A wire network of seven cells at flux 3/8 per square

· · · 1 · ·
2 3 4 4 · ·
5 5 5 6 6 6
7 5 5 · · ·

Equal digits mark the unit squares of one cell, and thin wires follow the cells' outlines. With f = 3/8 flux quanta per square, bound the lowest eigenvalue λ of (−i d/ds − a)², where a is the vector potential along a wire and junctions are Kirchhoff. In a superconductor, λ sets the Little–Parks shift of Tc.

Bounds are rounded outwards (lower ones down, upper ones up). Percentages come from the printed bounds.

From the picture's lower left corner, the junctions are at A(1, 3), B(2, 3), C(3, 3), D(4, 3), E(0, 2), F(1, 2), G(2, 2), H(3, 2), I(4, 2), J(0, 1), K(3, 1), L(1, 0). A ring of length P whose flux is δ from an integer costs at least (2πδ/P)². Share out each wire's kinetic energy among rings:

cells enclosed | wires | P | flux | level | share | share×level ≥
1 | CD CD′ | 4 | 3/8 | 9π²/256 | 1/10 | 0.0346
3 | AB AF BG FG | 4 | 3/8 | 9π²/256 | 1/10 | 0.0346
4 | BC BG CD DI GH HI | 6 | 3/4 | π²/144 | 1/10 | 0.0068
6 | HI HK IK | 8 | 9/8 | π²/1024 | 1/5 | 0.0019
7 | JL JL′ | 4 | 3/8 | 9π²/256 | 1/10 | 0.0346
4, 5 | BC BG CD DI EF EJ FG HI HK JL KL | 14 | 21/8 | 9π²/3136 | 1/10 | 0.0028
2, 3, 4 | AB AE BC CD DI EF FG GH HI | 10 | 3/2 | π²/100 | 1/10 | 0.0098
2, 5, 7 | AE AF EJ FG GH HK JL′ KL | 12 | 21/8 | π²/256 | 1/5 | 0.0077
3, 5, 7 | AB AF BG EF EJ GH HK JL′ KL | 12 | 21/8 | π²/256 | 1/10 | 0.0038
5, 6, 7 | EF EJ FG GH HI IK JL′ KL | 16 | 27/8 | 9π²/4096 | 1/10 | 0.0021
1, 3, 4, 6 | AB AF BC CD′ DI FG GH HK IK | 16 | 21/8 | 9π²/4096 | 3/10 | 0.0065
2, 3, 4, 5, 6 | AB AE BC CD DI EJ IK JL KL | 18 | 9/2 | π²/324 | 1/5 | 0.0060
3, 4, 5, 6, 7 | AB AF BC CD DI EF EJ IK JL′ KL | 18 | 9/2 | π²/324 | 1/5 | 0.0060

No wire's shares may exceed 1 in all, and each wire collects share×level from every ring through it. The phase θ is for later.

wire | cells beside it | ℓ | θ = 2πf∫x dy | share used | cost per probability
AB | 3 | 1 | 0 | 1 | 0.0346 + 0.0098 + 0.0038 + 0.0065 + 0.0060 + 0.0060 = 0.0667
AE | 2 | 2 | 0 | 1/2 | 0.0098 + 0.0077 + 0.0060 = 0.0235
AF | 2, 3 | 1 | −3π/4 | 9/10 | 0.0346 + 0.0077 + 0.0038 + 0.0065 + 0.0060 = 0.0586
BC | 4 | 1 | 0 | 1 | 0.0068 + 0.0028 + 0.0098 + 0.0065 + 0.0060 + 0.0060 = 0.0379
BG | 3, 4 | 1 | −3π/2 | 2/5 | 0.0346 + 0.0068 + 0.0028 + 0.0038 = 0.0480
CD | 1, 4 | 1 | 0 | 4/5 | 0.0346 + 0.0068 + 0.0028 + 0.0098 + 0.0060 + 0.0060 = 0.0660
CD′ | 1 | 3 | −3π/4 | 2/5 | 0.0346 + 0.0065 = 0.0411
DI | 4 | 1 | −3π | 1 | 0.0068 + 0.0028 + 0.0098 + 0.0065 + 0.0060 + 0.0060 = 0.0379
EF | 2, 5 | 1 | 0 | 3/5 | 0.0028 + 0.0098 + 0.0038 + 0.0021 + 0.0060 = 0.0245
EJ | 5 | 1 | 0 | 9/10 | 0.0028 + 0.0077 + 0.0038 + 0.0021 + 0.0060 + 0.0060 = 0.0284
FG | 3, 5 | 1 | 0 | 9/10 | 0.0346 + 0.0028 + 0.0098 + 0.0077 + 0.0021 + 0.0065 = 0.0635
GH | 4, 5 | 1 | 0 | 9/10 | 0.0068 + 0.0098 + 0.0077 + 0.0038 + 0.0021 + 0.0065 = 0.0367
HI | 4, 6 | 1 | 0 | 3/5 | 0.0068 + 0.0019 + 0.0028 + 0.0098 + 0.0021 = 0.0234
HK | 5, 6 | 1 | −9π/4 | 9/10 | 0.0019 + 0.0028 + 0.0077 + 0.0038 + 0.0065 = 0.0227
IK | 6 | 6 | −9π/2 | 1 | 0.0019 + 0.0021 + 0.0065 + 0.0060 + 0.0060 = 0.0225
JL | 5, 7 | 2 | −3π/4 | 2/5 | 0.0346 + 0.0028 + 0.0060 = 0.0434
JL′ | 7 | 2 | 0 | 7/10 | 0.0346 + 0.0077 + 0.0038 + 0.0021 + 0.0060 = 0.0542
KL | 5 | 3 | −9π/4 | 9/10 | 0.0028 + 0.0077 + 0.0038 + 0.0021 + 0.0060 + 0.0060 = 0.0284

The cheapest wire bounds the whole, so λ ≥ 0.0225, set by IK. From above, London's trial state has constant modulus. If its phase winds (0, 0, 0, 1, 2, 1, 0) times around the cells, its loop currents 2πj obey Kirchhoff's equations, with lengths as resistances and winding − flux as the source:

4j₁ − j₄ = −3/8
4j₂ − j₃ − j₅ = −3/8
−j₂ + 4j₃ − j₄ − j₅ = −3/8
−j₁ − j₃ + 6j₄ − j₅ − j₆ = 1 − 3/4
−j₂ − j₃ − j₄ + 10j₅ − j₆ − 2j₇ = 2 − 15/8
−j₄ − j₅ + 8j₆ = 1 − 9/8
−2j₅ + 4j₇ = −3/8

Thus j ≈ (−0.09584, −0.13938, −0.14105, −0.00837, −0.04146, −0.02185, −0.11448), and Σj×(right side) ≈ 0.17949. Times 4π², over the total length 30, this gives λ ≤ 0.2362. The windings (0, 1, 0, 1, 2, 1, 0) give the next-lowest value, 0.2422.

Solving on each wire gives an exact count. The levels below k² number Σ⌊kℓ/π⌋ plus the negative pivots of the Hermitian matrix with diagonal Σ cot kℓ and off-diagonals −Σexp(iθ)/sin kℓ.

Here every kℓ is below π, so only the pivots count.

k | pivots, A to L | count
0.297 | 8.02, 8.35, 5.94, 6.15, 7.53, 6.95, 6.80, 8.09, 2.90, 4.39, 0.532, 0.0015 | 0
0.2971 | 8.01, 8.34, 5.94, 6.14, 7.53, 6.95, 6.80, 8.08, 2.89, 4.39, 0.529, −0.017 | 1

The count gives 0.088209 ≤ λ ≤ 0.088269. The rings reach 25% of that upper bound, and London's exceeds it by 168%.

The three methods at this and other fields:

flux f | rings' bound, best shares | λ | London's bound | windings
1/12 | 0.0276 | 0.0566 to 0.0567 | 0.0612 | (0, 0, 0, 0, 1, 0, 0)
1/6 | 0.0406 | 0.0915 to 0.0916 | 0.118 | (0, 0, 0, 0, 1, 1, 0)
1/4 | 0.0422 | 0.105 to 0.106 | 0.171 | (0, 0, 0, 1, 1, 1, 0)
1/3 | 0.0216 | 0.0812 to 0.0813 | 0.176 | (0, 0, 0, 1, 2, 1, 0)
3/8 | 0.0240 | 0.088209 to 0.088269 | 0.237 | (0, 0, 0, 1, 2, 1, 0)
5/12 | 0.0363 | 0.108 to 0.109 | 0.276 | (0, 1, 0, 1, 2, 1, 0)
1/2 | 0.0720 | 0.158 to 0.159 | 0.343 | (0, 0, 1, 1, 2, 2, 1)